Proving the ground-state spin of a seven-site cluster with 11 bonds as the repulsion varies

The seven sites have one orbital each, and the 11 bonds are 1–2–3–4–5–6, 1–3, 1–6, 3–5, 3–6, 3–7 and 5–7. The Hamiltonian is H = −t Σ hᵢⱼ + U Σ nᵢ↑nᵢ↓, where hᵢⱼ = Σσ (c†ᵢσ cⱼσ + h.c.) hops along a bond. Here t = 1, so energies are in units of t.

E(S) is the finite model's lowest energy with six electrons and total spin S. Which spin is lowest at each point of 0 ≤ U ≤ 1?

Lower bounds are rounded down, intervals where the spin is proved are rounded inwards, and those that contain a crossing outwards. Percentages come from the printed intervals.

The one-electron levels are −3.510, −1.187, −0.127, 0, 1.146, 1.541 and 2.137, so six free electrons close a shell below a gap of 0.127. Values on a grid prove nothing in between, but each E is a minimum of functions linear in U, and so is concave. It therefore lies above the chord through any two lower bounds, between their points, and below the straight line ⟨H(U)⟩ of any one trial state, whose slope is that state's number of doubly occupied sites. The lower bounds below come from verified Cholesky factorizations (the numbers of multiplets are 490 for S = 0 and 588 for S = 1; 0.7 s in all), and the lines from the lowest state at each point, rounded upwards.

U | E(0) ≥ | line above E(0) | E(1) ≥ | line above E(1) | other spins ≥
0 | −9.6482 | −9.6481 + 1.4345U | −9.5210 | −9.5209 + 1.0536U | −7.1880
0.35 | −9.1619 | −9.6322 + 1.3443U | −9.1628 | −9.5105 + 0.9938U | −6.9744
0.5 | −8.9632 | −9.6154 + 1.3047U | −9.0156 | −9.4996 + 0.9683U | −6.8860
1 | −8.4535 | −9.4113 + 0.958U | −8.5526 | −9.4368 + 0.8843U | −6.6047

The lines above E(1) from U = 0.5 and 1 meet at U ≈ 0.7476, at a height of −8.7757. The nearest rival chord, under E(0), is at −8.7108 there and clears both ends too, so S = 1 on that whole interval. Between U = 0 and 0.35, the chord under E(1) minus the line −9.6481 + 1.4345U above E(0) goes from 0.1271 to −0.016775, which gives S = 0 from 0 up to 0.309. Between U = 0.5 and 0.35, the chord under E(0) minus the line −9.4996 + 0.9683U above E(1) goes from 0.05225 to −0.001205, which gives S = 1 from 0.5 down to 0.354. The points were chosen one at a time, each near the middle of a long stretch that was still open. Using every interval's chords and the lines from its two ends, they decide this much:

point added | proved | share of the range left open
0 and 1 | S = 0 on (0, 0.27); S = 1 on (0.69, 1) | 42%
0.5 | S = 0 on (0, 0.32); S = 1 on (0.37, 1) | 5.0%
0.35 | S = 0 on (0, 0.3465); S = 1 on (0.3481, 1) | 0.16%

The singlet and the triplet cross somewhere in 0.3465 ≤ U ≤ 0.3481. At U = 0.35 their lines' slopes are 1.3443 and 0.9938, so raising U favours the triplet.